An electron and a repulsive charge in a disc with a magnetic field: local-energy bounds

In effective atomic units, H = ½(−i∇ + A)² + 1/r acts in the 2D continuum region r < 3, with ψ = 0 at r = 3. The vector potential A_φ = 0.25r describes a uniform field B = 0.5. States go as e^(imφ). Bound E, the lowest level with m = 0, from both sides. Levels are counted within that sector.

Bounds, including intermediate ones, are rounded outwards (lower ones down, upper ones up). Gaps and shortfalls come from the printed numbers.

Here ½(m/r + A_φ)² = 0.03125r². Since 1/r + 0.03125r² ≥ 0.594, and the lowest level without it is at least 0.3212, E ≥ 0.9152.

Put r = 3x and write the radial function as f(x). On 0 < x < 1,
  Hf = [−16x f″ − 16f′ + (96 + 81x³)f]/(288x).
The boundary condition is f(1) = 0. If f > 0 inside, E lies between the extremes of the local energy e = Hf/f (Barta). For e to stay finite, f needs f′(0) = 6f(0) (the cusp) and f″(1) = −f′(1).

For f = a₀ + a₁x + a₂x² + a₃x³ that means 6a₀ − a₁ = 0, a₀ + a₁ + a₂ + a₃ = 0 and a₁ + 4a₂ + 9a₃ = 0, so f = 5 + 30x − 57x² + 22x³ = (1 − x)(5 + 35x − 22x²). Then e = (2176 − 704x + 135x² + 945x³ − 594x⁴)/(480 + 3360x − 2112x²), which is least near x = 0.77 and greatest at x = 0, so 1.06 ≤ E ≤ 68/15.

Degree 4 allows:
  f = (1 − x)(1 + 7x + 11x² − 11x³) = 1 + 6x + 4x² − 22x³ + 11x⁴,
  f′ = 6 + 8x − 66x² + 44x³,
  f″ = 8 − 132x + 132x²,
  288x·Hf = 320x + 3552x² − 4847x³ + 1542x⁴ + 324x⁵ − 1782x⁶ + 891x⁷,
  e = (320 + 3872x − 975x² + 567x³ + 891x⁴ − 891x⁵)/(288 + 2016x + 3168x² − 3168x³).
Expand both polynomials in x^j(1 − x)^(5 − j):
j | numerator | denominator | ratio
0 | 320 | 288 | 1.111
1 | 5472 | 3456 | 1.583
2 | 17713 | 14112 | 1.255
3 | 24074 | 21312 | 1.130
4 | 16188 | 12672 | 1.277
5 | 3784 | 2304 | 1.642
The denominators are positive, so f has no other zero and e is a weighted mean of the ratios. Rows 0 and 5, rounded outwards, prove 1.111 ≤ E ≤ 1.643.

Degree 8 does better:
  f = (1 − x)(5 + 35x + 51x² − 16x³ − 65x⁴ − x⁵ + 46x⁶ − 17x⁷) = 5 + 30x + 16x² − 67x³ − 49x⁴ + 64x⁵ + 47x⁶ − 63x⁷ + 17x⁸,
  f′ = 30 + 32x − 201x² − 196x³ + 320x⁴ + 282x⁵ − 441x⁶ + 136x⁷,
  f″ = 32 − 402x − 588x² + 1280x³ + 1410x⁴ − 2646x⁵ + 952x⁶,
  288x·Hf = 1856x + 11184x² + 6517x³ − 27874x⁴ − 19632x⁵ + 48477x⁶ − 27425x⁷ + 6816x⁸ + 3807x⁹ − 5103x¹⁰ + 1377x¹¹,
  e = (1856 + 13040x + 19557x² − 8317x³ − 27949x⁴ + 20528x⁵ − 6897x⁶ − 81x⁷ + 3726x⁸ − 1377x⁹)/(1440 + 10080x + 14688x² − 4608x³ − 18720x⁴ − 288x⁵ + 13248x⁶ − 4896x⁷).
Expand both polynomials in x^j(1 − x)^(9 − j):
j | numerator | denominator | ratio
0 | 1856 | 1440 | 1.2889
1 | 29744 | 23040 | 1.2910
2 | 190693 | 147168 | 1.2958
3 | 649606 | 501408 | 1.2956
4 | 1296942 | 1008000 | 1.2866
5 | 1587179 | 1238112 | 1.2819
6 | 1200024 | 932256 | 1.2872
7 | 540784 | 419328 | 1.2896
8 | 133261 | 103968 | 1.2818
9 | 14086 | 10944 | 1.2871
Rows 8 and 2, rounded outwards, prove 1.2817 ≤ E ≤ 1.2958. Subdivision sharpens that to 1.2853 ≤ E ≤ 1.2928, with e least near x = 0.91.

The next level in the sector is Δ ≈ 1.74 higher. Polynomials fitted to flatten e about a numerical solution's energy, checked exactly, give:
degree | lower | upper | gap/Δ | seconds
5 | 1.14 | 1.47 | 0.19 | 0.008
7 | 1.281 | 1.295 | 0.0080 | 0.01
9 | 1.28733 | 1.28776 | 2.5e-4 | 0.01
11 | 1.2875325 | 1.2875421 | 5.5e-6 | 0.02
14 | 1.287537313 | 1.287537333 | 1.1e-8 | 0.03

At E ≈ 1.2875 the eigenfunction's series begins 1 + 6x + 3.21x² − 13.3x³ − 9.32x⁴ + 11.3x⁵, and f/5 begins 1 + 6x + 3.2x² − 13.4x³ − 9.8x⁴ + 12.8x⁵. The printed f of degree 8 has ⟨r⟩ ≈ 1.606, against 1.607 for the eigenfunction (both uncertified). Its bounds are 0.0043 Δ apart, while its mean energy is only 1.1e-6 Δ above E (from unrounded values). The comparison bound falls short of the best upper bound by 0.21 Δ (potential's minimum).

The sector's lowest level of H + g/r is concave in g, with slope ⟨1/r⟩. Local-energy bounds put it above 1.3606 at g = 0.1, above 1.2126 at g = −0.1 and below 1.2876 at g = 0. The two chords give 0.730 ≤ ⟨1/r⟩ ≤ 0.750.